The mixture A₂B₂C in a one-dimensional trap, with contact forces

Two bosons A of mass 3, two bosons B of mass 2 and one particle C of mass 4 move in ℝ, each with p²/2m + ½mx² (ħ = ω = 1). A pair at distance r has V = 2δ(r) for AA, V = −δ(r) for AB, V = 4δ(r) for AC, V = 2δ(r) for BB and V = 4δ(r) for BC. E is the ground-state energy.

Bounds, including those on the pairs' levels, are rounded outwards (lower ones down, upper ones up). The gap and percentages come from the printed numbers.

The total mass is 6 + 4 + 4 = 14. Post's identity makes H − 1/2 a sum of pair terms ½wp² + ½kr² + V, with k = mm′/14 and w = (m + m′)²/(14mm′). For gδ(r) the lowest level is η√(wk), where 2Γ(¾ − η/2)/Γ(¼ − η/2) = −γ and γ = g/(w³k)^¼.
pair | number | k | w | √(wk) | γ | η | level ≥
AA | 1 | 9/14 | 2/7 | 0.4286 | 5.715 | 1.3189 | 0.5652
AB | 4 | 3/7 | 25/84 | 0.35714 | −3.067246 | −4.67791 | −1.6707
AC | 2 | 6/7 | 7/24 | 0.5000 | 10.474 | 1.3967 | 0.6983
BB | 1 | 2/7 | 2/7 | 0.28571 | 7.000 | 1.34930 | 0.3855
BC | 2 | 4/7 | 9/28 | 0.4286 | 10.78 | 1.3994 | 0.5997
So E ≥ 0.5 + 0.5652 − 4 × 1.6707 + 2 × 0.6983 + 0.3855 + 2 × 0.5997 = −2.6361.

The internal kinetic energy of A₂ and B₂ can be reshared, since any normalized mix of pᵢ − P/N, pⱼ − P′/N′ and two species' relative momentum is conjugate to r, with P and P′ their total momenta. A share s from N bosons of total mass M gives like pairs w = 4s/M, and n unlike pairs √w = Σ√(s(N − 1)²/Mn) + √((M + M′)²/14MM′n). A gives 0.101 (was 3/7) to AA, 0.835 (was 2/7) to AB and 0.064 (was 2/7) to AC; B gives 0.901 (was 3/7) to AB, 0.052 (was 2/7) to BB and 0.047 (was 2/7) to BC (80 ms to optimize).
pair | w, rounded down | √(wk) | γ | η | level ≥
AA | 0.101 × 2/3 ≥ 0.067333 | 0.2081 | 16.90 | 1.4348 | 0.2985
AB | [√(0.835 × 1/24) + √(0.901 × 1/16) + √(25/336)]² ≥ 0.48525 | 0.4560 | −2.12579 | −2.2077 | −1.0068
AC | [√(0.064 × 1/12) + √(25/168)]² ≥ 0.21048 | 0.4247 | 13.378 | 1.4182 | 0.6023
BB | 0.052 × 1 ≥ 0.052000 | 0.1219 | 25.12 | 1.4558 | 0.1774
BC | [√(0.047 × 1/8) + √(1/7)]² ≥ 0.20667 | 0.3437 | 15.009 | 1.4268 | 0.4903
Now E ≥ 0.5 + 0.2985 − 4 × 1.0068 + 2 × 0.6023 + 0.1774 + 2 × 0.4903 = −0.8661.

From above take exp(−½Σar²), with a = −0.2 for AA, 1.1 for AB, 0.15 for AC, −0.29 for BB and 0.012 for BC. A pair has ⟨r²⟩ = (1/2)R and ⟨δ⟩ = 1/√(πR), where R is its resistance in a network of conductances a. Modes within A have stiffness −2 × 0.2 + 2 × 1.1 + 1 × 0.15 = 1.95 and within B have stiffness 2 × 1.1 − 2 × 0.29 + 1 × 0.012 = 1.632. Energies are rounded up.
pair | R | (1/4)a(1/m + 1/m′) | (1/4)kR | ⟨V⟩ | all such pairs
AA | 2/1.95 ≈ 1.02564 | −0.0333 | 0.1649 | 1.1142 | 1.2458
AB | (1/2)/1.95 + (1/2)/1.632 + 1/4.422222 ≈ 0.7889135 | 0.2292 | 0.0846 | −0.6351 | −1.2852
AC | (1/2)/1.95 + 1/0.32387 ≈ 3.3441 | 0.0219 | 0.7166 | 1.2341 | 3.9452
BB | 2/1.632 ≈ 1.2255 | −0.0725 | 0.0876 | 1.0193 | 1.0344
BC | (1/2)/1.632 + 1/0.30485 ≈ 3.5867 | 0.0023 | 0.5124 | 1.1917 | 3.4128
With the centre of mass, E ≤ 8.8530.

So −0.8661 ≤ E ≤ 8.8530. The gap 9.7191 is 102% of the trial state's Σ|⟨V⟩| = 9.53, and resharing closed 15% of Post's. Gaussians of the unrounded widths overshoot the reshared levels by totals of 0.9970 for AA, 2.4403 for AB, 2.7283 for AC, 0.9401 for BB and 2.4564 for BC, leaving 0.1570 for the trial state's extra kinetic energy and rounding. Whether E is above the free 2.5 stays open.

Changing only AB gives:
V for AB | A's share to AB | Post | reshared | upper
δ(r) | 0.2 | 5.752 | 5.775 | 12.534
−0.5δ(r) | 0.51 | 2.493 | 2.641 | 9.978
−2δ(r) | 0.981 | −22.825 | −12.621 | 5.378